Freezing one spin at a time: a lower bound for an open chain of 12 sites in the attractive Hubbard model

The 12 sites have one orbital each, and the 11 bonds are 1–2–…–12. The Hamiltonian is H = −Σ tᵢⱼhᵢⱼ + U Σ nᵢ↑nᵢ↓, where hᵢⱼ = Σσ (c†ᵢσ cⱼσ + h.c.) hops along a bond. The hopping tᵢⱼ is 2 on 1–2 and 11–12, and 1 on the other bonds, with U = −4.

We bound E₀, the lowest energy of this finite lattice model with 10 electrons, from below using only 12×12 matrices.

Bounds are rounded outwards (lower ones down, upper ones up), unless marked “about”. Gaps and percentages come from the printed numbers.

The one-electron levels are ±2.313, ±2.306, ±1.828, ±1.435, ±0.913 and ±0.313, so 10 free electrons close a shell below a gap of 0.600. Minimizing the one-body part and the interaction separately gives about −37.59. From above, the best determinant found gives −27.548 and a Lanczos vector of spin 0 over 627,264 determinants gives E₀ ≤ −29.340, a correlation energy of 1.792.

Every multiplet has a state with five electrons of each spin. Write H = H↑ + H↓, where H↑ has the up spins' one-body terms and half of the interaction. The down electrons don't move in H↑ (a Falicov–Kimball model), so its minimum is found by freezing them on five sites, lowering those by 2, and filling the lowest five levels. H↓ has the same minimum. There are 792 patterns, in 396 symmetry classes, and all were bounded in interval arithmetic in 0.02 s. These are the lowest eight and the highest two. A bond is cut if just one of its ends holds a frozen electron.

frozen on | equivalent patterns | bonds cut | moving electrons there | energy ≥
{2, 4, 6, 9, 11} | 2 | 10 | 3.77 | −15.0583
{2, 4, 6, 8, 11} | 2 | 10 | 3.80 | −15.0184
{1, 4, 6, 9, 11} | 2 | 9 | 3.74 | −14.9669
{1, 4, 7, 9, 11} | 2 | 9 | 3.74 | −14.9625
{1, 4, 6, 8, 11} | 2 | 9 | 3.77 | −14.9277
{1, 5, 7, 9, 11} | 2 | 9 | 3.77 | −14.8916
{1, 4, 6, 9, 12} | 2 | 8 | 3.71 | −14.8711
{1, 3, 6, 9, 11} | 2 | 9 | 3.76 | −14.8562
{3, 4, 5, 9, 10} | 2 | 4 | 3.00 | −13.5980
{3, 4, 5, 6, 10} | 2 | 4 | 2.93 | −13.5413

With {2, 4, 6, 9, 11} frozen, the filled levels are −3.517, −3.512, −2.985, −2.680 and −2.365, and the next is −0.611. No pattern cuts more than its 10 bonds. Before rounding, the filled levels add up to the table's first energy, so E₀ ≥ 2×(−15.0583) = −30.1166. That closes 91% of the distance from −37.59 to the upper bound and leaves 43% of the correlation energy.

Nothing yet makes the frozen and the moving electrons share one density, as the two spins do at Sᶻ = 0 in any multiplet. Adding Σ wᵢ(nᵢ↑ − nᵢ↓) to H↑ and subtracting it from H↓ leaves H unchanged, and keeps the halves mirror images. A moving electron now pays wᵢ and a frozen one −wᵢ. The table gives mean densities per spin and site for the pattern above, each rounded on its own, and tuned values of w, with w₁ = 0.

equivalent sites | frozen | moving | trial state | w
1, 12 | 0 | 0.25 | 0.45 | 0
2, 11 | 1 | 0.71 | 0.53 | −0.14
3, 10 | 0 | 0.14 | 0.22 | 0.62
4, 9 | 1 | 0.79 | 0.57 | 0.39
5, 8 | 0 | 0.15 | 0.29 | 0.47
6, 7 | 1/2 | 0.46 | 0.44 | 0.38

lowest patterns now | bonds cut | filled levels' sum ≥ | Σw over the pattern | energy ≥
{1, 4, 6, 9, 11} | 9 | −13.8461 | 1.02 | −14.8661
{1, 3, 6, 8, 11} | 9 | −13.5353 | 1.33 | −14.8653
{1, 3, 5, 8, 11} | 9 | −13.4452 | 1.42 | −14.8652
{1, 4, 6, 9, 12} | 8 | −13.7048 | 1.16 | −14.8648
{2, 4, 6, 9, 11} | 10 | −13.9839 | 0.88 | −14.8639
{1, 4, 7, 9, 11} | 9 | −13.8426 | 1.02 | −14.8626

So E₀ ≥ 2×(−14.8661) = −29.7322, and the gap shrinks by 49%, to 22% of the correlation energy. For other U and electron numbers N the same steps give:

U | N | a lowest pattern at w = 0 | bonds cut | E₀ ≥ | with tuned w | E₀ ≤ (determinant)
0.5 | 10 | {3, 5, 6, 8, 10} | 8 | −16.759 | −16.592 | −16.525
2 | 10 | {3, 5, 6, 8, 10} | 8 | −14.733 | −14.218 | −13.347
4 | 10 | {3, 5, 6, 8, 10} | 8 | −12.927 | −12.075 | −9.611
8 | 10 | {3, 5, 6, 8, 10} | 8 | −11.049 | −9.982 | −6.465
16 | 10 | {4, 5, 6, 8, 9} | 4 | −9.879 | −8.830 | −5.272
−4 | 4 | {2, 11} | 4 | −13.880 | −13.483 | −12.684
−4 | 6 | {2, 6, 11} | 6 | −19.529 | −19.103 | −17.719
−4 | 8 | {2, 5, 8, 11} | 8 | −25.061 | −24.602 | −22.734
−4 | 12 | {1, 3, 5, 7, 9, 11} | 11 | −34.537 | −34.537 | −31.927
−4 | 14 | {1, 3, 5, 6, 8, 10, 12} | 10 | −38.117 | −37.733 | −35.548
−4 | 16 | {1, 3, 4, 6, 7, 9, 10, 12} | 8 | −41.061 | −40.602 | −38.734